Diffusion coefficient of a generalized exclusion process with up to 2 particles a site

Each site of an infinite chain holds 0 to 2 particles. Strings of adjacent sites change at these rates:
10 ⇌ 01: 1 both ways
11 ⇌ 02: 6 forward, 3 back
20 ⇌ 11: 3 forward, 6 back
21 ⇌ 12: 4 both ways
In equilibrium the sites are independent, and 0, 1, 2 have probabilities 9/14, 3/14, 1/7. Particles are conserved, so there is no gap: if nothing else is conserved, hydrodynamics predicts that a wave of small wave number k relaxes at the rate Dk². Bound the Green–Kubo coefficient D.

Bounds are rounded outwards (lower ones down, upper ones up). Percentages come from the printed bounds, and the one after “at least” is rounded down.

The density is 1/2, and the particle number's variance per site is χ = 15/28. By the Varadhan–Spohn formula, Dχ is the infimum of ΣPc(d + δG)². The sum is over the forward moves, of probability P, rate c and particle displacement d, and δG is the change in any weighted count G of local patterns. G = 0 gives Dχ ≤ (27/196) + (9/196)(6) + (9/98)(3) + (3/98)(4) = 159/196, so D ≤ 53/35.

Upper bounds. Let N count a pattern, with * for any site. Scaling one count optimally removes b²/A, where b = ΣPc·d·δG and A = ΣPc·δG². For G = N(12) − N(21), the flux Pc splits by (d, δG) as (1, −1): 405/2401, (1, 0): 1077/2401, (1, 1): 675/4802, (1, 2): 513/9604. The distinct gains from a pattern of up to 3 sites that contains no 0, alone or less its mirror image:
G | b | A | D ≤
N(12) | 27/686 | 1089/4802 | 1.502
N(112) | 81/9604 | 0.1312 | 1.514
N(122) | 27/4802 | 0.03997 | 1.513
N(12) − N(21) | 27/343 | 2511/4802 | 1.493
N(112) − N(211) | 81/4802 | 0.2216 | 1.512
N(122) − N(221) | 27/2401 | 0.06850 | 1.511
Together, N(12) − N(21), N(112) − N(211) and N(122) − N(221) have A = [[2511/4802,0.1711,0.05221], [0.1711,0.2216,0.03529], [0.05221,0.03529,0.06850]] and b = (27/343, 81/4802, 27/2401). The weights −A⁻¹b = (−0.164, 0.0615, −0.0712) remove b·A⁻¹b, and give D ≤ 1.491.

Lower bounds. Take other reversible rates a, of either sign, on the same moves, such that forward minus backward rates in a window equal h(window less its last site) − h(window less its first). Then ΣPa·δG = 0 for every G, and Cauchy–Schwarz gives Dχ ≥ (ΣPad)²/Σ(Pa²/c).
With each rule padded to 2 sites, take a = 2 for 10→01, 14 for 11→02, 7 for 20→11, 5 for 21→12. Then h = 2[1] + 7[2], where brackets test a pattern. So Dχ ≥ (12/7)²/(1467/392), and D ≥ 1.465.
With each rule padded to 4 sites, take a = 5 for 0100→0010, 5 for 0101→0011, 4 for 0102→0012, 5 for 1100→1010, 5 for 1101→1011, 4 for 1102→1012, 4 for 2100→2010, 4 for 2101→2011, 3 for 2102→2012, 30 for 0110→0020, 34 for 0111→0021, 34 for 0112→0022, 28 for 1110→1020, 32 for 1111→1021, 32 for 1112→1022, 28 for 2110→2020, 32 for 2111→2021, 32 for 2112→2022, 15 for 0200→0110, 14 for 0201→0111, 14 for 0202→0112, 17 for 1200→1110, 16 for 1201→1111, 16 for 1202→1112, 17 for 2200→2110, 16 for 2201→2111, 16 for 2202→2112, 13 for 0210→0120, 18 for 0211→0121, 13 for 0212→0122, 18 for 1210→1120, 23 for 1211→1121, 18 for 1212→1122, 13 for 2210→2120, 18 for 2211→2121, 13 for 2212→2122. Then h = 5[*1*] − [*12] + 15[*2*] + 2[*21] + 2[*22] + [1*2] − 6[111] − 6[112] + 2[12*] + 3[121] − 3[122] + [2*1] + [2*2] − [21*] − 6[211] + 2[22*] − 3[221] − 3[222]. So Dχ ≥ (771/196)²/(746199/38416), and D ≥ 1.487.

Optimizing over all patterns, or all such rates, within a window:
sites | independent choices of a | D ≥ | D ≤ | seconds
2 | 2 | 1.465 | 1.4922 | <0.01
3 | 2 | 1.465 | 1.49052 | 0.1
4 | 8 | 1.4874 | 1.49024 | 0.1
5 | 16 | 1.4877 | 1.49020 | 1
6 | 54 | 1.48976 | – | 0.6

So 1.48976 ≤ D ≤ 1.49020, a width of 0.030% of the upper bound. The uncorrelated estimate G = 0 is too high by at least 1.6%. With the same rates at other densities (a on 5 sites, G on 4):
density | bound from G = 0 | D ≥ | D ≤
31/758 | 1.121 | 1.119 | 1.120
13/92 | 1.271 | 1.263 | 1.264
5/4 | 1.910 | 1.865 | 1.876
39/22 | 2.535 | 2.514 | 2.519